A lower bound worked in full for triplet AsF at 3 Å, (4e, 4o)

The bond is stretched from 1.75 to 3 Å. H is the Coulomb Hamiltonian of 4 electrons in the 4 natural orbitals of a ³A₂ CASSCF/cc-pVDZ solution, with 19 inner orbitals (10 a₁, 1 a₂, 4 b₁, 4 b₂) kept full.

Orbitals (C2v labels; main atomic weights):
1 (a₁): σ; F 2p 56%, As 4p 44%
2 (b₁), 3 (b₂): As 4pπ
4 (a₁): σ*; As 4p 56%, F 2p 44%

With E_pq = Σ_σ a†_pσ a_qσ, and leaving out the constant energy of the nuclei and inner orbitals, H = Σ h_pq E_pq + ½ Σ (pq|rs)(E_pq E_rs − δ_qr E_ps). The integrals below, rounded to whole millihartrees (mEh), define this finite model, whose lower bounds say nothing about the continuum. Those not related to them by permutation symmetry are zero.
h₁₁ = −1326, h₂₂ = −1192, h₃₃ = −1192, h₄₄ = −1249, h₁₄ = 70
(11|11) = 451, (22|22) = 394, (33|33) = 394, (44|44) = 423, (11|22) = 249, (11|33) = 249, (11|44) = 432, (22|33) = 349, (22|44) = 271, (33|44) = 271
(12|12) = 10, (13|13) = 10, (14|14) = 235, (23|23) = 23, (24|24) = 13, (34|34) = 13
(11|14) = −157, (12|24) = 11, (13|34) = 11, (14|22) = 88, (14|33) = 88, (14|44) = −121

Enclose its lowest triplet energy E by a trial state and a certificate short enough to check.

Energy bounds are rounded outwards (lower ones down, upper ones up), and floors on eigenvalues and the certificate's constant are rounded down. Gaps come from the printed energies.

The determinant Φ with occupations |2110⟩ and parallel open spins has E₀ = 2h₁₁ + h₂₂ + h₃₃ + (11|11) + 2(11|22) + 2(11|33) + (22|33) − (12|12) − (13|13) − (23|23) = −3283. These orthogonal functions have its spin:
E₄₁²Φ/2, with coupling to Φ (14|14) = 235, lies −2h₁₁ + 2h₄₄ − (11|11) + (44|44) − 2(11|22) − 2(11|33) + 2(22|44) + 2(33|44) + (12|12) + (13|13) − (24|24) − (34|34) = 208 above it
E₄₂E₂₁Φ, with squared norm 2 and coupling to Φ h₁₄ + (11|14) + (12|24) + (14|22) + (14|33) = 100
E₃₁E₄₃Φ, with squared norm 2 and coupling to Φ −h₁₄ − (11|14) + (12|24) + 2(13|34) − (14|22) − (14|33) = −56
On Φ and these, H − E₀ has the lower triangle [0; 235, 208; 100, 92, 15; −56, −136, −235, 3]. The coefficients 1, −0.66, −0.32, −0.32 give E ≤ −3283 − 312.6256/1.8452 ≤ −3452.42. Full CI, which is numerically exact, gives E ≤ −3452.429, so the correlation energy E₀ − E is 169.429 mEh.

On 4 electrons, H is a sum over pairs of K = (h + h′)/3 + v, where h and h′ act on the pair's two electrons and v is their repulsion. A triplet has on average 2 singlet and 4 triplet pairs. Each costs at least K's lowest eigenvalue for its spin (the D condition). The normalized pair 11 has 2×(−1326)/3 + 451 = −433.0, and 12 has (−1326 − 1192)/3 + 249 ± 10. Here are K's blocks, as rounded lower triangles, each with a floor on its eigenvalues that was proved by exact elimination.
Singlet 11, 14, 22, 33, 44: [−433.0; −189.0, −191.3; 10.0, 15.6, −400.7; 10.0, 15.6, 23.0, −400.7; 235.0, −138.1, 13.0, 13.0, −409.7] ≥ −661.5
Singlet 12, 24: [−580.3; 122.3, −529.7] ≥ −680.0
Singlet 13, 34: [−580.3; 122.3, −529.7] ≥ −680.0
Singlet 23: at least −422.7
Triplet 12, 24: [−600.3; −100.3, −555.7] ≥ −680.8
Triplet 13, 34: [−600.3; −100.3, −555.7] ≥ −680.8
Triplet 14: at least −661.4
Triplet 23: at least −468.7
So E ≥ −2×680.0 − 4×680.8 = −4083.2, a gap of 372% of the correlation energy.

Holes give the Q condition. The full shell has the Fock elements F₁₁ = −1326 + 451 + 2×249 − 10 + 2×249 − 10 + 2×432 − 235 = 730, F₂₂ = −1192 + 394 + 2×249 − 10 + 2×349 − 23 + 2×271 − 13 = 894, F₃₃ = −1192 + 394 + 2×249 − 10 + 2×349 − 23 + 2×271 − 13 = 894, F₄₄ = −1249 + 423 + 2×432 − 235 + 2×271 − 13 + 2×271 − 13 = 861 and F₁₄ = 122, and the energy tr(h + F) = −1580. Its 4 holes have −F for h and the same repulsion, and form 2 singlet and 4 triplet pairs.
Singlet 11, 14, 22, 33, 44: [−35.7; −279.5, 136.7; 10.0, 15.6, −202.0; 10.0, 15.6, 23.0, −202.0; 235.0, −228.6, 13.0, 13.0, −151.0] ≥ −336.0
Singlet 12, 24: [−282.3; 58.3, −301.0] ≥ −350.8
Singlet 13, 34: [−282.3; 58.3, −301.0] ≥ −350.8
Singlet 23: −224.0
Triplet 12, 24: [−302.3; −36.3, −327.0] ≥ −353.1
Triplet 13, 34: [−302.3; −36.3, −327.0] ≥ −353.1
Triplet 14: at least −333.4
Triplet 23: −270.0
So E ≥ −1580 − 2×350.8 − 4×353.1 = −3694.0, a gap of 143%.

Subtracting squares first does better. Let γ_pq = ⟨E_pq⟩ and Γ_pq,rs = Σ_στ ⟨a†_pσ a†_qτ a_sτ a_rσ⟩ = Γ_qp,sr = Γ_rs,pq in a real state, so that ⟨H⟩ = Σ h_pq γ_pq + ½ Σ (pr|qs) Γ_pq,rs. ‖B‖² is ⟨B†B⟩ summed over any spin components, and P†_pq = a†_p↑a†_q↓ + a†_q↑a†_p↓ (one term if p = q).
s₁ = ‖P†₁₁ − 0.8P†₁₄ + 0.65P†₄₄‖² = 2.7025 − 1.64γ₁₁ − 1.0625γ₄₄ + 2.64γ₁₄ + 0.5Γ₁₁,₁₁ + 0.64Γ₁₄,₁₄ + 0.64Γ₁₄,₄₁ + 0.21125Γ₄₄,₄₄ − 1.6Γ₁₁,₁₄ + 0.65Γ₁₁,₄₄ − 1.04Γ₁₄,₄₄
s₂ = ‖P†₁₄ + 0.55P†₁₁ + 0.37P†₄₄‖² = 2.4394 − 1.3025γ₁₁ − 1.1369γ₄₄ − 1.84γ₁₄ + 0.15125Γ₁₁,₁₁ + Γ₁₄,₁₄ + Γ₁₄,₄₁ + 0.06845Γ₄₄,₄₄ + 1.1Γ₁₁,₁₄ + 0.2035Γ₁₁,₄₄ + 0.74Γ₁₄,₄₄
s₃ = ‖E₂₄ + 0.87E₂₁‖² = 0.7569γ₁₁ + γ₄₄ + 1.74γ₁₄ + 0.7569Γ₁₂,₂₁ + Γ₂₄,₄₂ + 1.74Γ₁₂,₂₄
s₄ = ‖E₃₄ + 0.87E₃₁‖² = 0.7569γ₁₁ + γ₄₄ + 1.74γ₁₄ + 0.7569Γ₁₃,₃₁ + Γ₃₄,₄₃ + 1.74Γ₁₃,₃₄

In ⟨H⟩ − 235.2s₁ − 5.2s₂ − 5.2s₃ − 5.2s₄, these coefficients change:
constant: −2.7025×235.2 − 2.4394×5.2 ≥ −648.32
γ₁₁: −1326 + 1.64×235.2 + 1.3025×5.2 − 0.7569×5.2 − 0.7569×5.2 ≈ −941.37
γ₄₄: −1249 + 1.0625×235.2 + 1.1369×5.2 − 5.2 − 5.2 ≈ −1003.59
γ₁₄: 140 − 2.64×235.2 + 1.84×5.2 − 1.74×5.2 − 1.74×5.2 ≈ −489.46
Γ₁₁,₁₁: 225.5 − 0.5×235.2 − 0.15125×5.2 ≈ 107.11
Γ₁₂,₂₁: 10 − 0.7569×5.2 ≈ 6.06
Γ₁₃,₃₁: 10 − 0.7569×5.2 ≈ 6.06
Γ₁₄,₁₄: 432 − 0.64×235.2 − 5.2 ≈ 276.27
Γ₁₄,₄₁: 235 − 0.64×235.2 − 5.2 ≈ 79.27
Γ₂₄,₄₂: 13 − 5.2 = 7.8
Γ₃₄,₄₃: 13 − 5.2 = 7.8
Γ₄₄,₄₄: 211.5 − 0.21125×235.2 − 0.06845×5.2 ≈ 161.46
Γ₁₁,₁₄: −314 + 1.6×235.2 − 1.1×5.2 = 56.6
Γ₁₁,₄₄: 235 − 0.65×235.2 − 0.2035×5.2 ≈ 81.06
Γ₁₂,₂₄: 22 − 1.74×5.2 ≈ 12.95
Γ₁₃,₃₄: 22 − 1.74×5.2 ≈ 12.95
Γ₁₄,₄₄: −242 + 1.04×235.2 − 0.74×5.2 = −1.24
Sharing each, unrounded, among its equal moments gives new integrals, and a new K.
Singlet 11, 14, 22, 33, 44: [−413.35; −75.34, −292.78; 10.00, 15.56, −400.67; 10.00, 15.56, 23.00, −400.67; 81.06, −116.24, 13.00, 13.00, −346.14] ≥ −467.56
Singlet 12, 24: [−456.06; 12.90, −453.06] ≥ −467.55
Singlet 13, 34: [−456.06; 12.90, −453.06] ≥ −467.55
Singlet 23: at least −422.67
Triplet 12, 24: [−468.19; 0.05, −468.66] ≥ −468.67
Triplet 13, 34: [−468.19; 0.05, −468.66] ≥ −468.67
Triplet 14: at least −451.32
Triplet 23: at least −468.67
So E ≥ −648.32 − 2×467.56 − 4×468.67 = −3458.12, a gap of 3.4%, and with the short trial state −3458.12 ≤ E ≤ −3452.42.

What each square buys, with the weights optimized afresh each time:
square | E ≥ with those up to it | E ≥ with all but it
s₁ | −3467.7 | −4084
s₂ | −3466.5 | −3462.9
s₃ | −3466.5 | −3466.5
s₄ | −3458.1 | −3466.5

A semidefinite program over all squares of aa, a†a† and a†a (DQG) certifies −3456.00 (a gap of 2.1%, in 0.02 s). Adding T1 and T2′, the sums of two squares of cubic operators whose three-electron terms cancel, gives −3452.430 (exact but for rounding).